The size of the ground state of the Lennard-Jones (12,4) potential, from energies alone

In the continuum in three dimensions, H = −∇² + V(r) (ħ = 1, mass ½), with V(r) = 150(1/(2r¹²) − 3/(2r⁴)). Without its wavefunction, bound the ground state's kinetic energy ⟨T⟩, ⟨r²⟩, ⟨1/r⟩, the probability P of r < 1.2, and the polarizability α, defined by the second-order shift −½αF² under a potential Fz. Each gap is relative to the middle of its interval.

Bounds are rounded outwards (lower ones down, upper ones up), and the least transition energy Δ is rounded down. Gaps and other percentages come from the printed numbers.

Validated node counts give −97.52798 < E < −97.52797 for the ground state, and put the lowest p level above −95.80286. So every dipole transition costs at least Δ = 1.72511. The Thomas–Reiche–Kuhn sum Σ(Eₙ − E)|⟨n|z|0⟩|² = 1 then gives ⟨r²⟩ ≤ 3/Δ ≤ 1.7391 and ⟨T⟩ ≥ 3Δ/4 ≥ 1.2938 (Bertlmann–Martin).

For any f, the ground-state energy E(δ) of H + δf is concave in δ, with slope ⟨f⟩ at 0. So ⟨f⟩ lies between (E(δ) − E)/δ and (E − E(−δ))/δ, which need only lower bounds on E(±δ) and the upper bound on E. A numerical wavefunction was used to choose the size of δ, but any δ gives valid bounds.

For f = T, which changes the mass:
δ | E(δ) above | lower | E(−δ) above | upper | gap
0.1 | −95.334 | 21.9 | −99.871 | 23.5 | 7.0%
0.02 | −97.07790 | 22.50 | −97.98395 | 22.80 | 1.3%
0.004 | −97.43750 | 22.617 | −97.61870 | 22.683 | 0.29%

For f = r², H − δf is unbounded below, which gives no upper bound:
δ | E(δ) above | lower
2 | −95.11424 | 1.2068
0.4 | −97.04459 | 1.20845
0.08 | −97.43128 | 1.20862

For f = 1/r:
δ | E(δ) above | lower | E(−δ) above | upper | gap
2 | −95.67974 | 0.92411 | −99.37718 | 0.92461 | 0.054%
0.4 | −97.15826 | 0.92427 | −97.89774 | 0.92443 | 0.017%
0.08 | −97.45403 | 0.92425 | −97.60193 | 0.92450 | 0.027%

For P, f is 1 inside r = 1.2 and 0 outside:
δ | E(δ) above | lower | E(−δ) above | upper | gap
5 | −93.4132 | 0.822 | −101.7166 | 0.838 | 1.9%
1 | −96.69881 | 0.8291 | −98.36010 | 0.8322 | 0.37%
0.2 | −97.36191 | 0.83030 | −97.69417 | 0.83100 | 0.084%

From ⟨T⟩ ≤ 22.683, Heisenberg's inequality gives ⟨r²⟩ ≥ 2.25/⟨T⟩ ≥ 0.099193, and its Coulomb version gives ⟨1/r⟩ ≤ √⟨T⟩ ≤ 4.7627. The first is exact for a Gaussian and the second for an exponential. At the uncertified true values, ⟨T⟩ ≈ 22.650, ⟨r²⟩ ≈ 1.2089 and ⟨1/r⟩ ≈ 0.92436, these two inequalities miss by 92% and 415%, while the sum rule misses ⟨r²⟩ by 44% and ⟨T⟩ by 94%.

Altogether 1.20862 ≤ ⟨r²⟩ ≤ 1.7391. Since α = 2Σ|⟨n|z|0⟩|²/(Eₙ − E), Cauchy–Schwarz with the sum rule gives α ≥ ⟨r²⟩²/4.5 ≥ 0.32 (Kirkwood), and replacing each denominator by Δ gives α ≤ 2⟨r²⟩/(3Δ) ≤ 0.68.

The same steps for other parameters, each with its own small δ:
- V = 30(1/(2r¹²) − 3/(2r⁴)) has Δ = 1.359 and 1.019 ≤ ⟨T⟩ ≤ 6.719, so 0.3348 ≤ ⟨r²⟩ ≤ 2.208, which miss the uncertified 1.6671 by 80% and 32%. Concavity gives ⟨r²⟩ ≥ 1.666, so 0.616 ≤ α ≤ 1.09.
- V = 1000(1/(2r¹²) − 3/(2r⁴)) has Δ = 1.8955 and 1.421 ≤ ⟨T⟩ ≤ 69.87, so 0.03220 ≤ ⟨r²⟩ ≤ 1.583, which miss the uncertified 1.0701 by 97% and 48%. Concavity gives ⟨r²⟩ ≥ 1.070, so 0.254 ≤ α ≤ 0.557.